Magnetization steps of spins 1 on a square cupola

All 12 sites have spin s = 1. H = Σ J Sᵢ·Sⱼ over 20 bonds:
J = 1 on the path 1–2–…–8, 1–8, 1–9, 2–9, 3–10, 4–10, 5–11, 6–11, 7–12, 8–12, 9–10, 9–12, 10–11, 11–12
Bound the lowest energy E(S) of each total spin. With M the total Sᶻ, which M are provably the ground state's in H − hM?

Bounds on E(S) are rounded outwards (lower ones down, upper ones up), and the largest ε is rounded up. Gaps, steps and percentages come from the printed numbers.

The polarized state has E(12) = 20×1 = 20. A magnon Σ uᵢS⁻ᵢ lowers this by ε if εuᵢ = Σⱼ J sⱼ(uᵢ − uⱼ). Here Σⱼ J sⱼ is 3 on {1…8} and 4 on {9,10,11,12}, which leads to ε(ε − 1)²(ε − 3)²(ε − 4)²(ε − 5)³(ε² − 9ε + 16) = 0. The largest ε is the top root of ε² − 9ε + 16, just under 6.5616. With each spin split into 2s spins 1/2, magnons are bosons whose hard cores and SᶻSᶻ repulsion (J > 0) only raise the energy, so E(12 − k) ≥ 20 − 6.5616k, and ε is the saturation field.

For S = 10, split H − 5M into solvable pieces, whose minima add up to a lower bound. S(A) sums the spins on the sites A, and a ⊗ b → c gives the sizes of two spins and of their sum. M′ is a piece's own M:
  S₁·S₈ − 2M′ is least at 1 ⊗ 1 → 1: −1 − 2×1 = −3; likewise S₂·S₃, S₄·S₅ and S₆·S₇
  0.5 S(1,2,9)² − 3M′ is least at spin 2: 0.5×6 − 3×2 = −3; likewise S(3,4,10)², S(5,6,11)² and S(7,8,12)²
  S(9,11)·S(10,12) − 2M′ is least at 2 ⊗ 2 → 1: −5 − 2×1 = −7
The pieces' fields total 3 + 2 = 5 on every site. Subtract the squares' s(s+1) terms, 12. The sum is −4×3 − 4×3 − 7 − 12 = −43, so at M = S, E(S) ≥ −43 + 5S.

A moment bound minimizes ⟨H⟩ requiring only ⟨O†O⟩ ≥ 0 for spin polynomials O of a given degree (at degree 3, scalars and vectors on connected sites), and that S² acts as S(S+1) in the moments used. From degree 2 it also uses two facts about a sector's lowest state: ⟨[H, Sᵢ·Sⱼ×Sₖ]⟩ = 0, and ⟨[O, [H, O]]⟩ ≥ 0 for O = Σ c Sᵢ·Sⱼ. At S = 10 the sizes are 12 (<0.1 s), 321 (0.4 s) and 1578 (4 s) moments. Certified bounds on E(S), with the pieces retuned for each S:
S | multiplets | magnons ≥ | pieces ≥ | degree 1 ≥ | degree 2 ≥ | degree 3 ≥ | trial ≤
11 | 11 | 13.438 | 13.000 | 1.699 | 13.308 | 13.438 | 13.439
10 | 66 | 6.876 | 7.000 | −3.251 | 7.490 | 7.717 | 7.735
9 | 274 | 0.315 | 2.000 | −7.751 | 2.439 | 2.781 | 2.854
8 | 869 | −6.247 | −3.000 | −11.801 | −2.007 | −1.578 | −1.302
7 | 2211 | −12.808 | −7.000 | −15.401 | −5.948 | −5.517 | −5.061
6 | 4642 | −19.370 | −11.000 | −18.551 | −9.408 | −8.993 | −8.445
5 | 8162 | −25.932 | −15.000 | −21.251 | −12.386 | −12.000 | −11.398
4 | 12,078 | −32.493 | −18.000 | −23.501 | −14.878 | −14.526 | −13.902
3 | 14,938 | −39.055 | −20.000 | −25.301 | −16.880 | −16.548 | −15.939
2 | 15,026 | −45.616 | −22.000 | −26.651 | −18.380 | −18.035 | −17.549
1 | 11,298 | −52.178 | −24.000 | −27.551 | −19.365 | −18.972 | −18.657
0 | 4213 | −58.740 | −26.000 | −28.001 | −19.840 | −19.373 | −19.219

Relative to the spectrum's width, about 20 + 19.219 = 39.219, the worst gaps to the trial energies are 101% for magnons (at S = 0), 17% for pieces (at S = 0), 30% for degree 1 (at S = 11), 2.5% for degree 2 (at S = 5) and 1.6% for degree 3 (at S = 4).

M = S is lowest wherever its trial energy − hS is below the lower bound − hS′ of every other spin S′. That proves these steps below saturation:
  M = 0 between h = 0 and −18.972 + 19.219 = 0.247
  M = 9 between h = 2.854 + 1.578 = 4.432 and 7.717 − 2.854 = 4.863
  M = 10 between h = 7.735 − 2.781 = 4.954 and 13.438 − 7.735 = 5.703
  M = 11 between h = 13.439 − 7.717 = 5.722 and 20 − 13.439 = 6.561
The widest of these, at 11/12 of the full M, spans 13% of the saturation field. The table leaves M = 1, 2, 3, 4, 5, 6, 7 and 8 undecided.